A one-dimensional cluster A₃B₂ with contact forces

The real line holds three bosons A of mass 1 and two bosons B of mass 2. H = Σpᵢ²/2mᵢ + Σgᵢⱼδ(xᵢ − xⱼ) over ten pairs (ħ = 1), where g(AA) = −2, g(AB) = −4 and g(BB) = −3. Is A₃B₂ stable, and where is the bottom E of its spectrum?

Decimal bounds, including those on the margin of stability, are rounded outwards (lower ones down, upper ones up). Percentages come from the printed bounds.

A pair of reduced mass μ has the cusp exp(−κ|x|), with κ = −μg: κ(AA) = 2 × 1/2 = 1, κ(AB) = 4 × 2/3 = 8/3 and κ(BB) = 3 × 1 = 3. So A₂ is bound at −½ × 1 × 2 = −1, AB is bound at −½ × 8/3 × 4 = −16/3 and B₂ is bound at −½ × 3 × 3 = −9/2.

Hall–Post: the internal kinetic energy is the sum of the pairs' relative ones with weights (mᵢ + mⱼ)/7, and each weight divides that pair's energy. That gives E ≥ −3 × 1/(2/7) − 6 × (16/3)/(3/7) − (9/2)/(4/7) = −2233/24 ≥ −93.0417.

Barta: E is at least the least Hψ/ψ of any positive ψ. The product ψ of the ten cusps cancels every δ, and decays in each gap at the rate a = Σκ of the pairs spanning it. With vᵢ = −∂ᵢ ln ψ/mᵢ, the six orderings up to reflection have
ordering | a | v | Hψ/ψ = −Σ½mv² | probability, rounded to sum to 1
AAABB | 22/3, 38/3, 16, 11 | −22/3, −16/3, −10/3, 5/2, 11/2 | −242/9 − 128/9 − 50/9 − 25/4 − 121/4 = −499/6 | 0.1521
AABAB | 22/3, 38/3, 13, 11 | −22/3, −16/3, −1/6, 2, 11/2 | −242/9 − 128/9 − 1/36 − 2 − 121/4 = −1321/18 | 0.1872
AABBA | 22/3, 38/3, 13, 22/3 | −22/3, −16/3, −1/6, 17/6, 22/3 | −242/9 − 128/9 − 1/36 − 289/36 − 242/9 = −1369/18 | 0.2807
ABAAB | 22/3, 13, 13, 11 | −22/3, −17/6, 0, 2, 11/2 | −242/9 − 289/36 − 2 − 121/4 = −403/6 | 0.1824
ABABA | 22/3, 13, 13, 22/3 | −22/3, −17/6, 0, 17/6, 22/3 | −242/9 − 289/36 − 289/36 − 242/9 = −419/6 | 0.1368
BAAAB | 11, 13, 13, 11 | −11/2, −2, 0, 2, 11/2 | −121/4 − 2 − 2 − 121/4 = −129/2 | 0.0608
The least value, in AAABB, proves E ≥ −499/6 ≥ −83.1667. The probabilities go as 1/Πa, halved for ABABA and BAAAB with no separate mirror image, and averaging with their unrounded values gives E ≤ −73.4631.

The v need not be a gradient. Squaring ∂ᵢ + mᵢvᵢ proves E ≥ −max Σ½mv² whenever the separation speeds of two neighbours, before and after their exchange, add up to at least −2g: 4 for AA, 8 for AB and 6 for BB. The optimum rounds to this, with v reversed and negated in mirror images.
ordering | v | Σ½mv²
AAABB | −6.98, −4.98, −2.98, 2.24, 5.24 | 73.6758
AABAB | −7.17, −5.17, −0.56, 2.22, 5.63 | 73.5436
AABBA | −7.17, −5.17, −0.25, 2.75, 7.34 | 73.6317
ABAAB | −7.36, −3.26, 0.13, 2.13, 5.81 | 73.7454
ABABA | −7.4, −3.08, 0, 3.08, 7.4 | 73.7328
BAAAB | −5.9, −2, 0, 2, 5.9 | 73.62
In AABBA, for instance, AA has 2 × 2 = 4, AB has 4.92 + 3.08 = 8 with ABABA, BB has 2 × 3 = 6 and BA has 4.59 + 3.41 = 8 with AABAB. Hence E ≥ −73.7454.

For an upper bound, let the rate in a gap depend freely on the two groups that it separates: a = 7.3 for A–A₂B₂, 11.2 for B–A₃B, 12.4 for A₂–AB₂, 13.3 for AB–A₂B and 15.5 for B₂–A₃.
ordering | probability | v | Σ½mv² | contacts Σga
AAABB | 0.1606 | −7.3, −5.1, −3.1, 2.15, 5.6 | 80.44 | −14.6 − 24.8 − 62 − 33.6 = −135
AABAB | 0.1871 | −7.3, −5.1, −0.45, 2.1, 5.6 | 73.42 | −14.6 − 49.6 − 53.2 − 44.8 = −162.2
AABBA | 0.2871 | −7.3, −5.1, −0.45, 3, 7.3 | 75.50 | −14.6 − 49.6 − 39.9 − 29.2 = −133.3
ABAAB | 0.1745 | −7.3, −3, 0, 2.1, 5.6 | 69.21 | −29.2 − 53.2 − 26.6 − 44.8 = −153.8
ABABA | 0.1338 | −7.3, −3, 0, 3, 7.3 | 71.29 | −29.2 − 53.2 − 53.2 − 29.2 = −164.8
BAAAB | 0.0569 | −5.6, −2.1, 0, 2.1, 5.6 | 67.13 | −44.8 − 26.6 − 26.6 − 44.8 = −142.8
The unrounded entries give E ≤ −73.5485, and sums of 3, 8 and 24 such functions, with identical particles told apart and then symmetrized, give −73.5659, −73.5923 and −73.5971 (3.4 s).

Against E ≤ −73.5971, relative gaps are 26% for Hall–Post, 13% for Barta and 0.078% for the unrounded v, whose bound is −73.6544 (90 ms). Uncertified, the optimum's multipliers (and the trial state) give probability 0.289 (0.286) to AABBA, 0.189 (0.189) to AABAB and 0.168 (0.172) to ABAAB, the trial state's three likeliest orderings, while ⟨δ⟩ is 3.47 (3.47) for AA, 4.58 (4.57) for AB and 5.50 (5.54) for BB.

The same bound on the fragments gives thresholds of at least −43.1584 for A + A₂B₂, at least −28.4588 for B + A₃B, at least −21.4055 for A₂ + AB₂, at least −19.8210 for AB + A₂B and −17/2 for B₂ + A₃. So A₃B₂ is stable, by at least 30.4387, or about 41% of |E|.